Local energies for the transverse-field Ising model on an open chain of five sites

The bonds ⟨ij⟩ are 1–2, 2–3, 3–4, 4–5. With Pauli matrices, H = Σ J ZᵢZⱼ − Σ h Xᵢ. Enclose the lowest eigenvalue E₀ for
  J = −3; h = 4

Bounds are rounded outwards (lower ones down, upper ones up). Percentages come from the rounded numbers as printed.

No off-diagonal element is positive, so by Perron–Frobenius some ground state is nonnegative and has every symmetry. Up to the site permutation (1 5)(2 4), and flipping all spins, the amplitudes (with their weights) are ψ₁ on ↑↑↑↑↑ (2), ψ₂ on ↓↑↑↑↑ (4), ψ₃ on ↑↓↑↑↑ (4), ψ₄ on ↑↑↓↑↑ (2), ψ₅ on ↓↓↑↑↑ (4), ψ₆ on ↓↑↓↑↑ (4), ψ₇ on ↓↑↑↓↑ (4), ψ₈ on ↓↑↑↑↓ (2), ψ₉ on ↑↓↓↑↑ (4), ψ₁₀ on ↑↓↑↓↑ (2). The weight w counts the configurations that share an amplitude. H is symmetric for the squared norm Σ wψ², and ⟨H⟩ = Σ wψ(Hψ)/Σ wψ². On the amplitudes, H acts as
  (Hψ)₁ = −12ψ₁ − 8ψ₂ − 8ψ₃ − 4ψ₄
  (Hψ)₂ = −4ψ₁ − 6ψ₂ − 4ψ₅ − 4ψ₆ − 4ψ₇ − 4ψ₈
  (Hψ)₃ = −4ψ₁ − 4ψ₅ − 4ψ₇ − 4ψ₉ − 4ψ₁₀
  (Hψ)₄ = −4ψ₁ − 8ψ₆ − 8ψ₉
  (Hψ)₅ = −4ψ₂ − 4ψ₃ − 10ψ₅ − 4ψ₆ − 4ψ₉
  (Hψ)₆ = −4ψ₂ − 4ψ₄ − 4ψ₅ + 6ψ₆ − 4ψ₇ − 4ψ₁₀
  (Hψ)₇ = −4ψ₂ − 4ψ₃ − 4ψ₆ + 2ψ₇ − 4ψ₉
  (Hψ)₈ = −8ψ₂ − 8ψ₉ − 4ψ₁₀
  (Hψ)₉ = −4ψ₃ − 4ψ₄ − 4ψ₅ − 4ψ₇ − 4ψ₈
  (Hψ)₁₀ = −8ψ₃ − 8ψ₆ − 4ψ₈ + 12ψ₁₀
The row sums are −32, −26, −20, −20, −26, −14, −14, −20, −20, −8, so E₀ ≥ −32 (Gershgorin).

For any positive ψ, the lowest level is a weighted average of the entry-by-entry ratios Hψ/ψ, as the overlap of ψ with that nonnegative ground state shows. So the least ratio is a lower bound (Barta), while ⟨H⟩ is an upper bound. ψ = (6, 4, 3, 3, 4, 2, 2, 3, 3, 2) gives Hψ = (−140, −92, −68, −64, −88, −48, −44, −64, −60, −28), with ratios of about −23.33, −23, −22.67, −21.33, −22, −24, −22, −21.33, −20, −14. The least gives E₀ ≥ −24, and ⟨H⟩ = (−1680 − 1472 − 816 − 384 − 1408 − 384 − 352 − 384 − 720 − 112)/(72 + 64 + 36 + 18 + 64 + 16 + 16 + 18 + 36 + 8) = −1928/87 ≤ −22.1609.

ψ = (20, 13, 9, 9, 12, 7, 6, 9, 8, 5) gives Hψ = (−452, −294, −204, −200, −268, −138, −136, −188, −180, −104), with ratios of about −22.6, −22.62, −22.67, −22.22, −22.33, −19.71, −22.67, −20.89, −22.5, −20.8. The least gives E₀ ≥ −68/3 ≥ −22.6667, and ⟨H⟩ = (−18080 − 15288 − 7344 − 3600 − 12864 − 3864 − 3264 − 3384 − 5760 − 1040)/(800 + 676 + 324 + 162 + 576 + 196 + 144 + 162 + 256 + 50) ≤ −22.2618.

Hence −22.6667 ≤ E₀ ≤ −22.2618, a gap of 3.9% of the trial energy's depth below the best unsymmetrized configuration (at −12). Numerically (uncertified) E₀ ≈ −22.2878, so the lower bound has 94% of the slack.